Tsirelson's bound for a Bell operator with 5 + 5 observables

Hermitian operators Aᵢ on one system and Bⱼ on another all square to 1. Let E₀ be the least mean of H over all such operators and all states. Does the bound for numbers ±1 still hold?
  (a) H = A₁(B₁ + 2B₂ + B₃) + A₂(B₁ − 2B₂ + 2B₄ + B₅) + A₃(B₁ + B₃) + A₄(B₁ − B₄ + 2B₅) + A₅(B₃ + B₄ + 2B₅)
  (b) H = A₁(B₁ + B₂ + B₃) + A₂(B₁ + B₂ − B₄ − B₅) + A₃(B₁ − B₃) + A₄(B₁ − B₄ + B₅) + A₅(B₃ − B₄ − B₅)
  (c) H = A₁(B₁ + B₂ + B₃) + A₂(B₁ − 2B₂ + 2B₄ − B₅) + A₃(B₁ − B₃) + A₄(2B₁ − B₄ − B₅) + A₅(2B₃ + B₄ − B₅)

Bounds are rounded outwards (lower ones down, upper ones up). Percentages come from the rounded numbers as printed.

(a) Write H = Σ AᵢCᵢ. With numbers ±1, the best A's give −Σ|Cᵢ|, and B₁ = 1 loses nothing. The signs of the B's give Σ|Cᵢ| = 14 for +++++, 8 for ++++−, 14 for +++−+, 12 for +++−−, 8 for ++−++, 6 for ++−+−, 8 for ++−−+, 10 for ++−−−, 14 for +−+++, 8 for +−++−, 10 for +−+−+, 4 for +−+−−, 12 for +−−++, 10 for +−−+−, 8 for +−−−+, 6 for +−−−−. So classically H ≥ −14.

For operators, with braces for anticommutators,
  C₁² = 6 + 2{B₁, B₂} + {B₁, B₃} + 2{B₂, B₃}
  C₂² = 10 − 2{B₁, B₂} + 2{B₁, B₄} + {B₁, B₅} − 4{B₂, B₄} − 2{B₂, B₅} + 2{B₄, B₅}
  C₃² = 2 + {B₁, B₃}
  C₄² = 6 − {B₁, B₄} + 2{B₁, B₅} − 2{B₄, B₅}
  C₅² = 6 + {B₃, B₄} + 2{B₃, B₅} + 2{B₄, B₅}
Weights are chosen roughly in proportion to 1/√⟨Cᵢ²⟩ at a numerical minimum of ⟨H⟩. The anticommutators cancel or fit into squares: W = 3C₁² + 2C₂² + 5C₃² + 4C₄² + 3C₅² = 90 + 2{B₁, B₂} + 8{B₁, B₃} + 10{B₁, B₅} + 6{B₂, B₃} − 8{B₂, B₄} − 4{B₂, B₅} + 3{B₃, B₄} + 6{B₃, B₅} + 2{B₄, B₅} = 160 − [(1/10)(8B₂ − 3B₃ + 10B₄ − 2B₅)² + (1/65)(−10B₁ + 13B₂ − 18B₃ + 28B₅)² + (1/936)(−74B₁ + 15B₃ + 72B₅)² + (1/5688)(−230B₁ + 237B₃)² + (221/711)B₁²] ≤ 160. As ⟨AᵢCᵢ⟩² ≤ ⟨Cᵢ²⟩, Cauchy–Schwarz gives ⟨H⟩² ≤ (1/3 + 1/2 + 1/5 + 1/4 + 1/3)·160 = 776/3, and E₀ ≥ −16.0832.

In a singlet, spin components along unit vectors a and b have the mean product −a·b, so an Aᵢ along Cᵢ gives minus its length. With Pauli matrices Z and X, take B₁ = Z, B₂ = X, B₃ = Z, B₄ = (5/13)Z − (12/13)X, B₅ = (12/13)Z − (5/13)X. Then
  C₁ = 2Z + 2X, of length 2√2
  C₂ = (35/13)Z − (55/13)X, of length 5√170/13
  C₃ = 2Z, of length 2
  C₄ = (32/13)Z + (2/13)X, of length 2√257/13
  C₅ = (42/13)Z − (22/13)X, of length 2√562/13
and ⟨H⟩ ≤ −15.9566, which breaks the classical bound.

Hence −16.0832 ≤ E₀ ≤ −15.9566, a gap of 6.5% of the trial state's violation of the classical bound (15.9566 − 14 = 1.9566).

(b) The signs of the B's give Σ|Cᵢ| = 5 for +++++, 7 for ++++−, 9 for +++−+, 11 for +++−−, 7 for ++−++, 7 for ++−+−, 9 for ++−−+, 9 for ++−−−, 5 for +−+++, 3 for +−++−, 5 for +−+−+, 7 for +−+−−, 9 for +−−++, 5 for +−−+−, 7 for +−−−+, 7 for +−−−−. So classically H ≥ −11.

For operators,
  C₁² = 3 + {B₁, B₂} + {B₁, B₃} + {B₂, B₃}
  C₂² = 4 + {B₁, B₂} − {B₁, B₄} − {B₁, B₅} − {B₂, B₄} − {B₂, B₅} + {B₄, B₅}
  C₃² = 2 − {B₁, B₃}
  C₄² = 3 − {B₁, B₄} + {B₁, B₅} − {B₄, B₅}
  C₅² = 3 − {B₃, B₄} − {B₃, B₅} + {B₄, B₅}
Then W = 3C₁² + 2C₂² + 6C₃² + 4C₄² + 3C₅² = 50 + 5{B₁, B₂} − 3{B₁, B₃} − 6{B₁, B₄} + 2{B₁, B₅} + 3{B₂, B₃} − 2{B₂, B₄} − 2{B₂, B₅} − 3{B₃, B₄} − 3{B₃, B₅} + {B₄, B₅} = 91 − [(3/2)(B₁ − B₂ + 2B₃ + B₄ + B₅)² + (1/14)(−7B₁ + 7B₂ − 5B₄ + 7B₅)² + 2(B₁ + B₄)² + 6(B₂ + B₄)² + (5/7)B₄²] ≤ 91. So ⟨H⟩² ≤ (1/3 + 1/2 + 1/6 + 1/4 + 1/3)·91 = 1729/12, and E₀ ≥ −12.0035.

Take B₁ = Z, B₂ = (4/5)Z + (3/5)X, B₃ = (5/13)Z + (12/13)X, B₄ = −(12/13)Z − (5/13)X, B₅ = −(5/13)Z − (12/13)X. Then
  C₁ = (142/65)Z + (99/65)X, of length √29965/65
  C₂ = (202/65)Z + (124/65)X, of length 106√5/65
  C₃ = (8/13)Z − (12/13)X, of length 4√13/13
  C₄ = (20/13)Z − (7/13)X, of length √449/13
  C₅ = (22/13)Z + (29/13)X, of length 5√53/13
and ⟨H⟩ ≤ −11.8490, which breaks the classical bound.

Hence −12.0035 ≤ E₀ ≤ −11.8490, a gap of 18% of the trial state's violation of the classical bound (11.849 − 11 = 0.849).

(c) The signs of the B's give Σ|Cᵢ| = 5 for +++++, 11 for ++++−, 9 for +++−+, 11 for +++−−, 5 for ++−++, 7 for ++−+−, 13 for ++−−+, 11 for ++−−−, 7 for +−+++, 13 for +−++−, 3 for +−+−+, 9 for +−+−−, 9 for +−−++, 11 for +−−+−, 9 for +−−−+, 11 for +−−−−. So classically H ≥ −13.

For operators,
  C₁² = 3 + {B₁, B₂} + {B₁, B₃} + {B₂, B₃}
  C₂² = 10 − 2{B₁, B₂} + 2{B₁, B₄} − {B₁, B₅} − 4{B₂, B₄} + 2{B₂, B₅} − 2{B₄, B₅}
  C₃² = 2 − {B₁, B₃}
  C₄² = 6 − 2{B₁, B₄} − 2{B₁, B₅} + {B₄, B₅}
  C₅² = 6 + 2{B₃, B₄} − 2{B₃, B₅} − {B₄, B₅}
Then W = 3C₁² + C₂² + 5C₃² + 2C₄² + 2C₅² = 53 + {B₁, B₂} − 2{B₁, B₃} − 2{B₁, B₄} − 5{B₁, B₅} + 3{B₂, B₃} − 4{B₂, B₄} + 2{B₂, B₅} + 4{B₃, B₄} − 4{B₃, B₅} − 2{B₄, B₅} = 83 − [(1/3)(−B₁ + 3B₂ − 3B₃ + 4B₄ − 2B₅)² + (1/2)(B₁ + 2B₃ + 2B₅)² + (2/21)(5B₁ + 7B₄ + 7B₅)² + (11/14)B₁²] ≤ 83. So ⟨H⟩² ≤ (1/3 + 1 + 1/5 + 1/2 + 1/2)·83 = 3154/15, and E₀ ≥ −14.5006.

Take B₁ = Z, B₂ = X, B₃ = (3/5)Z − (4/5)X, B₄ = −X, B₅ = −(4/5)Z + (3/5)X. Then
  C₁ = (8/5)Z + (1/5)X, of length √65/5
  C₂ = (9/5)Z − (23/5)X, of length √610/5
  C₃ = (2/5)Z + (4/5)X, of length 2√5/5
  C₄ = (14/5)Z + (2/5)X, of length 2√2
  C₅ = 2Z − (16/5)X, of length 2√89/5
and ⟨H⟩ ≤ −14.0485, which breaks the classical bound.

Hence −14.5006 ≤ E₀ ≤ −14.0485, a gap of 43% of the trial state's violation of the classical bound (14.0485 − 13 = 1.0485).